Ising network of seven spins with a staggered mode

With Pauli matrices X, Y, Z, and no cut-off on the quanta, whose energy is the unit,
H = h + a†a + gV(a + a†), g = 0.3,
h = X₁ + X₂ + X₃ + X₄ + X₅ + X₆ + X₇ − 0.25(Z₁Z₂ + Z₂Z₃ + Z₃Z₄ + Z₃Z₅ + Z₄Z₅ + Z₄Z₇ + Z₅Z₆ + Z₆Z₇),
V = Z₁ − Z₂ + Z₃ − Z₄ − Z₅ + Z₆ + Z₇.
Enclose the lowest energy E.

Bounds are rounded outwards (lower ones down, upper ones up). Gaps come from the printed numbers.

h has the lowest level −7.133. With |A|² = A†A, dropping |a + gV|² leaves h − 0.09V² ≥ −7.867, where
V² = 7 − 2(Z₁Z₂ − Z₁Z₃ + Z₁Z₄ + Z₁Z₅ − Z₁Z₆ − Z₁Z₇ + Z₂Z₃ − Z₂Z₄ − Z₂Z₅ + Z₂Z₆ + Z₂Z₇ + Z₃Z₄ + Z₃Z₅ − Z₃Z₆ − Z₃Z₇ − Z₄Z₅ + Z₄Z₆ + Z₄Z₇ + Z₅Z₆ + Z₅Z₇ − Z₆Z₇).
The bound ignores the commutators
C = [h, V] = −2i(Y₁ − Y₂ + Y₃ − Y₄ − Y₅ + Y₆ + Y₇),
D = [V, C] = −4(X₁ + X₂ + X₃ + X₄ + X₅ + X₆ + X₇),
C†C = 28 − 8(Y₁Y₂ − Y₁Y₃ + Y₁Y₄ + Y₁Y₅ − Y₁Y₆ − Y₁Y₇ + Y₂Y₃ − Y₂Y₄ − Y₂Y₅ + Y₂Y₆ + Y₂Y₇ + Y₃Y₄ + Y₃Y₅ − Y₃Y₆ − Y₃Y₇ − Y₄Y₅ + Y₄Y₆ + Y₄Y₇ + Y₅Y₆ + Y₅Y₇ − Y₆Y₇).

Eigenstates have ⟨[H, Va]⟩ = ⟨(C − V)a − gV²⟩ = 0. Adding cg times this and its adjoint turns the square into |a + g(1 − c)V − gcC|², and leaves h − g²[(1 + c²)V² − c(1 − c)D + c²C†C]. Its lowest level, a lower bound on E for any c, is at least −7.615 at c = 0.15, −7.580 at 0.2, −7.569 at 0.25, −7.584 at 0.3 and −7.687 at 0.4 (near the best of eleven values tried, 40 ms in all). For c = 0.25 the operator is
h − 0.095625V² + 0.016875D − 0.005625C†C = −0.826875 + 0.9325(X₁ + X₂ + X₃ + X₄ + X₅ + X₆ + X₇) + 0.045(Y₁Y₂ − Y₁Y₃ + Y₁Y₄ + Y₁Y₅ − Y₁Y₆ − Y₁Y₇ + Y₂Y₃ − Y₂Y₄ − Y₂Y₅ + Y₂Y₆ + Y₂Y₇ + Y₃Y₄ + Y₃Y₅ − Y₃Y₆ − Y₃Y₇ − Y₄Y₅ + Y₄Y₆ + Y₄Y₇ + Y₅Y₆ + Y₅Y₇ − Y₆Y₇) − 0.05875(Z₁Z₂ + Z₂Z₃ + Z₃Z₄ + Z₃Z₅ + Z₄Z₇ + Z₅Z₆) − 0.19125(Z₁Z₃ − Z₁Z₄ − Z₁Z₅ + Z₁Z₆ + Z₁Z₇ + Z₂Z₄ + Z₂Z₅ − Z₂Z₆ − Z₂Z₇ + Z₃Z₆ + Z₃Z₇ − Z₄Z₆ − Z₅Z₇) − 0.44125(Z₄Z₅ + Z₆Z₇).

The adiabatic bound works with the coordinate q = (a + a†)/2 instead. The zero-point energy of an oscillator of frequency κ gives a†a ≥ (1 − κ²)q² − (1 − κ)/2, and what is left can be minimized at each q. The lowest level of h + 0.6qV is concave in q, so it lies above its chords, and its slope is at most 4.2 in size. At q = 0, ±0.4, …, ±2.8 it is at least −7.134, −7.285, −7.728, −8.432, −9.356, −10.454, −11.684, −13.015. With κ = 0.35 the worst piece is −6.32 − 1.76q + 0.8775q² − 0.325, at q ≈ 1.003, so E ≥ −7.528. A finer and wider grid gives −7.497 at κ = 0.3, and a coherent state at q = 0 gives E ≤ −7.133.

Ritz gives −7.300 with 1 quantum, −7.351 with 2, −7.3841 with 4 and −7.390305 with 8. From below, E ≥ x if every 128×128 pivot Fₙ = h + n − x − (n + 1)g²VFₙ₊₁⁻¹V is positive, where a completed square shows Fₙ ≥ n/2 for large n. With that and Ritz at 28 quanta, E is in [−7.3903732, −7.3903731] (0.4 s). Relative to the shift from h's level (≈ 0.257) the gaps are 185% (square), 70% (commutator) and 41% (adiabatic).

uncertified means | h | V² | D | C†C
lowest level at c = 0 | −6.81 | 11.78 | 26.88 | 15.83
at c = 0.25 | −6.79 | 12.00 | 26.77 | 15.59
Ritz state, with ⟨a†a⟩ ≈ 0.30 | −6.75 | 9.78 | 26.34 | 30.00

As g varies, with the lower bounds on the left:
g | square | commutator (c) | adiabatic (κ) | E | coherent state
0.075 | −7.168 | −7.152 (0.2) | −7.149 (0.97) | [−7.144, −7.143] | −7.133
0.15 | −7.276 | −7.209 (0.2) | −7.209 (0.85) | [−7.178, −7.177] | −7.133
0.225 | −7.484 | −7.325 (0.25) | −7.298 (0.7) | [−7.246, −7.245] | −7.133
0.3 | −7.867 | −7.569 (0.25) | −7.497 (0.3) | [−7.391, −7.390] | −7.133
0.45 | −10.642 | −10.511 (0.1) | −10.805 (0.05) | [−10.351, −10.350] | −10.308
0.6 | −17.516 | −17.466 (0.05) | −17.879 (0) | [−17.390, −17.389] | −17.367